Can He₅H¹⁰⁺ as a pentagonal pyramid hold together at any size?

Nuclei 1–5 (charge 2) are at height z = 0, 0.85a from the z axis, at azimuths 0°, 72°, …, 288°; nucleus 6 (charge 1) is at (0,0,a). They are held fixed. An electron in ℝ³, at distances r₁, …, r₆ from them, has H = −½Δ − 2/r₁ − … − 2/r₅ − 1/r₆ in atomic units. Does its ground energy E(a), plus the nuclear repulsion, ever fall below He⁺'s −2? If the charges are multiplied by t, below which t* does some size fall under the scaled atom's −2t²?

Bounds are rounded outwards (lower ones down, upper ones up), with coefficients of −1/a² rounded up and sizes after "up to" rounded down. The gap comes from the printed bounds.

The point group C₅v makes the sites within {1–5} equivalent. The repulsion is u/a with u = 20/0.999 + 10/1.31 + 20/1.62, which with exact distances is between 40 and 40.1. So He₅H¹⁰⁺ can be bound only where B = a(−2 − E) exceeds u.

Large a. For any vector field F, ‖∇ψ + Fψ‖² ≥ 0 shows that E is above the least value of W = potential + ½div F − ½F². Take F radial, of size Z(1 − r²/(0.49a)²), within 0.49a of each nucleus Z, and zero elsewhere. There the other charges Z′, at distances xa, attract by at most Φ/a + Gr/a², with Φ = Σ Z′/x and G = Σ Z′/(x(x − 0.49)). So W ≥ −Z²/2 − Φ/a − Gr/a² + (Z²r²/2 − 2Zr)/(0.49a)². Minimizing over r leaves −Z²/2 − Φ/a − (2 + 0.2401G/Z)²/(0.4802a²). Outside, W is harmonic, and it jumps up on leaving a sphere, so it is no lower. With exact distances and Φ and G rounded up, E is above the least of these:
site 1: Φ = 4/0.999 + 1/1.31 + 4/1.62 ≈ 7.24 and G = 4/(0.999×0.509) + 1/(1.31×0.822) + 4/(1.62×1.13) ≈ 10.99, giving −2 − 7.24/a − 23/a²;
site 6: Φ = 10/1.31 ≈ 7.62 and G = 10/(1.31×0.822) ≈ 9.27, giving −0.5 − 7.62/a − 37.2/a².

Small a. E rises with a (Lieb–Simon) from the united atom's −60.5, so B ≤ u up to a = 40/58.5 ≥ 0.68. Birman–Schwinger floors carry that on. They keep one shell of Sturmians a site, and overstate the attraction by giving all later shells the next one's strength, 1/2:
E(0.68) ≥ −22.1 covers a ≤ 40/20.1, so up to 1.9.
From 1.9 on, the large-a formula gives B ≤ 24.4 ≤ 40. So no size of this He₅H¹⁰⁺ is bound. It takes one step with one shell (10 ms) and one step with 2 shells (10 ms).

Charges times t, at size a/t, have t² times the energy and t³ times the repulsion, so t* = sup B/u. (Below it the cluster beats one atom and bare nuclei, though it may still break up in other ways.) The floors below use 16 shells, or where starred Neumann bracketing with a sphere around each nucleus. Between rows E rises, and a²E lies above its chord, being a minimum of functions linear in a. That gives a ceiling on B throughout the stretch from the row before. The last column, from Gaussians, is uncertified.
a | E ≥ | B ≤ | B ≤, throughout | B ≈
0.25 | −28.31 | 6.58 | 7.08 | 6.58
0.5 | −18.04 | 8.02 | 8.02 | 8.02
0.75 | −13.36 | 8.52 | 8.52 | 8.51
1 | −10.67 | 8.67 | 8.68 | 8.66
1.25 | −8.919 | 8.65 | 8.69 | 8.64
1.5 | −7.698 | 8.55 | 8.65 | 8.54
2 | −6.119 | 8.24 | 8.55 | 8.21
2.5 | −5.174 | 7.94 | 8.24 | 7.88
3 | −4.578 | 7.74 | 7.94 | 7.62
4 | −3.927 | 7.71 | 7.87 | 7.35
5 | −3.605 | 8.03 | 8.04 | 7.27
6 | −3.427 | 8.57 | 8.57 | 7.25
7.5 | −3.293 | 9.70 | 9.70 | 7.25
10 | −2.949* | 9.49 | 9.96 | 7.24
Beyond 10, the large-a formula gives B ≤ 9.54. At a = 1 a Sturmian trial function has E ≤ −10.65, so B reaches 8.65. The ceiling 9.96 comes from 7.5 ≤ a ≤ 10, where B is really about 7.24, so most of the slack there is in the floors. So 8.65/40.1 ≤ t* ≤ 9.96/40, or t* is in [0.215, 0.249], a gap of 16% of the lower end.